Density-matrix bounds for fluorine azide (FNNN) as the N2–N3 bond stretches, (8e, 8o)

The model geometry is planar Cs, with these bond lengths in Å: N1–F 1.35; N1–N2 1.24; N2–N3 1.13. Angles: N1–N2–N3 180°, F–N1–N2 113°. From there N2–N3 is set to r = 1, 1.13, 1.4, 1.6, 1.9, 2.3 and 2.8 Å, the pieces moving rigidly. At each point H is the Coulomb Hamiltonian of 8 electrons in the 8 natural orbitals of a ¹A′ CASSCF/cc-pVDZ solution, with 11 inner orbitals (9 a′, 2 a″) kept full. This finite model is defined by its integrals in double precision, and its lower bounds say nothing about the continuum.

Orbitals at 1.13 Å (Cs labels; main atomic weights):
1 (a′): σ(N2–N3); N3 2p 50%, N2 2p 30%
2 (a′): σ(N1–F); F 2p 54%, N1 2p 32%
3 (a″): π(N2–N3); N3 2p 62%, N2 2p 28%
4 (a′): in-plane π(N2–N3); N2 2p 46%, N3 2p 42%
5 (a′): in-plane π*(N2–N3); N3 2p 52%, N2 2p 33%
6 (a″): π*(N–N); N2 2p 41%, N3 2p 36%
7 (a′): σ*(N1–F); N1 2p 46%, F 2p 25%
8 (a′): σ*(N2–N3); N3 2p 34%, N2 2s 31%, N3 2s 16%

E(r) is H's lowest singlet eigenvalue, in millihartree (mEh) from −262.611 hartree. The correlation energy will mean its depth below the restricted Hartree–Fock solution of H that is reached from Φ, the closed-shell determinant of these orbitals with most weight in that state. How do the lower bounds hold up along this path, and do MP2 or coupled cluster fall below them?

Energy bounds are rounded outwards (lower ones down, upper ones up), and MP2, CCSD and CCSD(T) energies towards E. The bounds' gaps, and the percentages that follow, come from the printed numbers.

⟨H⟩ is linear in the one- and two-electron density matrices (the moments), so its minimum under conditions that every state obeys is a lower bound, here certified in interval arithmetic. The minimizing moments are called the optimum. With annihilators a, occupations n = a†a and their total N, ⟨B†B⟩ ≥ 0 for any linear combination B of monomials aa (D), a†a† (Q) or a†a (G). For aaa (T1) or a†aa (T2), the three-electron terms cancel in ⟨B†B + BB†⟩ ≥ 0. The moments are spin-invariant, and obey the sum rules ⟨X(N − 8)⟩ = ⟨XS_z⟩ = 0 for X = 1 or a†a.

Full CI gives the trial state Ψ (¹A′), which is numerically exact, so the gaps below are the lower bounds' own slack.
r | natural occupations | weight of Φ | correlation energy | E ≤
1 Å | 1.99 1.96 1.96 1.95 0.05 0.04 0.03 0.01 | 0.94 | 145 | −112.916
1.13 Å | 1.98 1.96 1.94 1.93 0.07 0.05 0.04 0.02 | 0.91 | 166 | −168.721
1.4 Å | 1.96 1.96 1.90 1.86 0.14 0.10 0.05 0.04 | 0.85 | 196 | −86.34
1.6 Å | 1.96 1.93 1.88 1.77 0.24 0.11 0.07 0.04 | 0.80 | 199 | −6.09
1.9 Å | 1.96 1.93 1.92 1.56 0.45 0.08 0.06 0.04 | 0.71 | 204 | 72.99
2.3 Å | 1.99 1.96 1.46 1.18 0.82 0.54 0.04 0.01 | 0.42 | 253 | 89.566
2.8 Å | 1.99 1.96 1.11 1.06 0.94 0.89 0.04 0.01 | 0.29 | 302 | 82.062

Lower bounds, with each gap as a share of the correlation energy:
r | DQ | DQG | DQG+T1 | DQG+T1+T2
1 Å | −721 (419%) | −117.79 (3.4%) | −115.72 (1.9%) | −113.394 (0.33%)
1.13 Å | −987 (493%) | −176.23 (4.5%) | −173.08 (2.6%) | −169.571 (0.51%)
1.4 Å | −1590 (767%) | −103.61 (8.8%) | −95.57 (4.7%) | −88.45 (1.1%)
1.6 Å | −1803 (903%) | −31.1 (13%) | −19.13 (6.6%) | −9.09 (1.5%)
1.9 Å | −1826 (931%) | 46.0 (13%) | 60.51 (6.1%) | 70.48 (1.2%)
2.3 Å | −1950 (806%) | 80.38 (3.6%) | 86.41 (1.2%) | 89.138 (0.17%)
2.8 Å | −2117 (728%) | 77.55 (1.5%) | 80.948 (0.37%) | 81.975 (0.029%)
mean seconds | 0.1 | 0.2 | 0.5 | 4.1

Next is the DQG optimum, uncertified. An eigenvalue is the least value of a condition's mean square over B with coefficients of norm 1 (– if above −10⁻⁵). At 2.3 Å and 2.8 Å another singlet is so close that the optimum may resemble a mixture of states.
r | DQG gap | largest difference from Ψ's occupations | T1 eigenvalue | T2 eigenvalue | gap closed by T1
1 Å | 4.874 | 0.0043 | −0.0030 | −0.0039 | 42%
1.13 Å | 7.509 | 0.0089 | −0.0051 | −0.0069 | 42%
1.4 Å | 17.27 | 0.029 | −0.016 | −0.024 | 47%
1.6 Å | 25.01 | 0.044 | −0.025 | −0.035 | 48%
1.9 Å | 26.99 | 0.060 | −0.026 | −0.040 | 54%
2.3 Å | 9.186 | 0.065 | −0.057 | −0.057 | 66%
2.8 Å | 4.512 | 0.022 | −0.075 | −0.11 | 75%

At 1.13 Å, Ψ has the leading weights |22220000⟩ 0.914, |22111100⟩ 0.016, |22202000⟩ 0.014 (digits are occupations of that point's natural orbitals, in order). The DQG optimum violates T1, for example on orbitals 2 [σ(N1–F)], 5 [in-plane π*(N2–N3)] and 7 [σ*(N1–F)]. For B = a₇↑a₅↑a₂↑ (braces are anticommutators), {B†, B} = n₂↑n₅↑n₇↑ + (1−n₂↑)(1−n₅↑)(1−n₇↑) = 1 − n₂↑ − n₅↑ − n₇↑ + n₂↑n₅↑ + n₂↑n₇↑ + n₅↑n₇↑ has the mean 0.0002 in Ψ, but −0.0008 in that optimum. Alone, this inequality gives E ≥ −176.20, closing 0.4% of the gap.

That optimum also violates T2, for example on orbitals 2 [σ(N1–F)], 4 [in-plane π(N2–N3)], 5 [in-plane π*(N2–N3)] and 7 [σ*(N1–F)]. Take B₁ = a†₄↓a₇↑a₂↑ and B₂ = a†₂↓a₅↑a₂↑.
rounded mean of | Ψ | DQG
{B₁†, B₁} = n₂↑(1−n₄↓)n₇↑ + (1−n₂↑)n₄↓(1−n₇↑) = n₄↓ − n₂↑n₄↓ + n₂↑n₇↑ − n₄↓n₇↑ | 0.0049 | 0.0042
{B₂†, B₂} = n₂↑(1−n₂↓)n₅↑ + (1−n₂↑)n₂↓(1−n₅↑) | 0.0025 | 0.0006
{B₁†, B₂} = −[n₂↑ + (1−n₂↑)]a†₂↓a†₇↑a₅↑a₄↓ = −a†₂↓a†₇↑a₅↑a₄↓ | −0.0031 | −0.0027
In the last column the cross term's size exceeds the Cauchy–Schwarz limit √(0.0042×0.0006) = 0.0016. For B = B₁ + 2B₂, ⟨B†B + BB†⟩ = 0.0042 + 4×0.0006 − 4×0.0027 = −0.0042, against 0.0025 in Ψ. Alone, this 2×2 block gives E ≥ −176.20, closing 0.4% of the gap.

At 1.9 Å, where the DQG gap is largest in mEh, Ψ has the leading weights |22220000⟩ 0.712, |22202000⟩ 0.178, |21211100⟩ 0.017. The DQG optimum violates T2, for example on orbitals 5 [in-plane π*(N2–N3)], 6 [σ*(N2–N3)] and 7 [π*(N–N)]. Take B₁ = a†₆↓a₇↑a₅↑ and B₂ = a†₇↓a₆↑a₅↑.
rounded mean of | Ψ | DQG
{B₁†, B₁} = n₅↑(1−n₆↓)n₇↑ + (1−n₅↑)n₆↓(1−n₇↑) = n₆↓ − n₅↑n₆↓ + n₅↑n₇↑ − n₆↓n₇↑ | 0.019 | 0.013
{B₂†, B₂} = n₅↑n₆↑(1−n₇↓) + (1−n₅↑)(1−n₆↑)n₇↓ | 0.015 | 0.000
{B₁†, B₂} = −[n₅↑ + (1−n₅↑)]a†₇↑a†₇↓a₆↓a₆↑ = −a†₇↑a†₇↓a₆↓a₆↑ | −0.010 | −0.018
In the last column B₂ has a mean square of about zero, which by Cauchy–Schwarz leaves no room for such a cross term. For B = B₁ + B₂, ⟨B†B + BB†⟩ = 0.013 + 0.000 − 2×0.018 = −0.023, against 0.014 in Ψ. Alone, this 2×2 block gives E ≥ 46.5, closing 1.9% of the gap.

That optimum also violates T1, for example on orbitals 2 [σ(N2–N3)], 6 [σ*(N2–N3)] and 7 [π*(N–N)]. Take B₁ = a₇↓a₇↑a₂↑ and B₂ = a₆↓a₆↑a₂↑.
rounded mean of | Ψ | DQG
{B₁†, B₁} = n₂↑n₇↑n₇↓ + (1−n₂↑)(1−n₇↑)(1−n₇↓) = 1 − n₂↑ − n₇↑ − n₇↓ + n₂↑n₇↑ + n₂↑n₇↓ + n₇↑n₇↓ | 0.022 | 0.015
{B₂†, B₂} = n₂↑n₆↑n₆↓ + (1−n₂↑)(1−n₆↑)(1−n₆↓) | 0.012 | 0.008
{B₁†, B₂} = [n₂↑ + (1−n₂↑)]a†₇↑a†₇↓a₆↓a₆↑ = a†₇↑a†₇↓a₆↓a₆↑ | 0.010 | 0.018
In the last column the cross term's size exceeds the Cauchy–Schwarz limit √(0.015×0.008) = 0.011. For B = B₁ − B₂, ⟨B†B + BB†⟩ = 0.015 + 0.008 − 2×0.018 = −0.013, against 0.014 in Ψ. Alone, this 2×2 block gives E ≥ 46.2, closing 0.7% of the gap.

At 2.8 Å, Ψ has the leading weights |22220000⟩ 0.286, |22202000⟩ 0.244, |22020200⟩ 0.219. The DQG optimum violates T1, for example on orbitals 3 [N3 2pπ], 4 [in-plane π(N2–N3)] and 5 [in-plane π*(N2–N3)]. Take B₁ = a₄↓a₄↑a₃↑ and B₂ = a₅↓a₅↑a₃↑.
rounded mean of | Ψ | DQG
{B₁†, B₁} = n₃↑n₄↑n₄↓ + (1−n₃↑)(1−n₄↑)(1−n₄↓) = 1 − n₃↑ − n₄↑ − n₄↓ + n₃↑n₄↑ + n₃↑n₄↓ + n₄↑n₄↓ | 0.501 | 0.660
{B₂†, B₂} = n₃↑n₅↑n₅↓ + (1−n₃↑)(1−n₅↑)(1−n₅↓) | 0.474 | 0.259
{B₁†, B₂} = [n₃↑ + (1−n₃↑)]a†₄↑a†₄↓a₅↓a₅↑ = a†₄↑a†₄↓a₅↓a₅↑ | −0.485 | −0.445
In the last column the cross term's size exceeds the Cauchy–Schwarz limit √(0.660×0.259) = 0.413. For B = 2B₁ + 3B₂, ⟨B†B + BB†⟩ = 4×0.660 + 9×0.259 − 12×0.445 = −0.369, against 0.450 in Ψ. Alone, this 2×2 block gains next to nothing.

MP2, CCSD (iterated from the CISD amplitudes) and CCSD(T) are floating-point values for the same H, on the restricted Hartree–Fock solution that Φ relaxes to. A value below a lower bound is marked with the first rung that shows it. A ? means that the printed bounds do not decide. Unmarked values lie above E.
r | HOMO–LUMO gap (hartree) | MP2 | CCSD | CCSD(T)
1 Å | 0.95 | −96.1 | −111.88 | −112.12
1.13 Å | 0.77 | −152.8 | −166.6 | −167.28
1.4 Å | 0.57 | −40.8 | −79.5 | −85.67
1.6 Å | 0.49 | 66.3 | 5.4 | −8.4 ?
1.9 Å | 0.35 | 142.9 | 87.9 | 62.1 < DQG+T1+T2
2.3 Å | 0.25 | 200.8 | 93.1 | 88.33 < DQG+T1+T2
2.8 Å | 0.19 | 201.0 | 84.5 | 80.52 < DQG+T1
CCSD(T) is below this H's exact energy at 1.9 Å, 2.3 Å and 2.8 Å, at 1.9 Å by at least 70.48 − 62.1 = 8.38 mEh (4.1% of the correlation energy).

One point's lower bound and another's upper bound enclose E(2.8 Å) − E(1.13 Å), which the trial energies put at 250.783.
conditions | at least | at most | width over that
DQG | 77.55 − (−168.721) = 246.271 | 82.062 − (−176.23) = 258.292 | 4.8%
DQG+T1 | 80.948 − (−168.721) = 249.669 | 82.062 − (−173.08) = 255.142 | 2.2%
DQG+T1+T2 | 81.975 − (−168.721) = 250.696 | 82.062 − (−169.571) = 251.633 | 0.37%
DQG proves that 1.13 Å is the lowest of these points in this orbital space, whereas DQ cannot rule out 1 Å, 1.4 Å, 1.6 Å, 1.9 Å, 2.3 Å or 2.8 Å.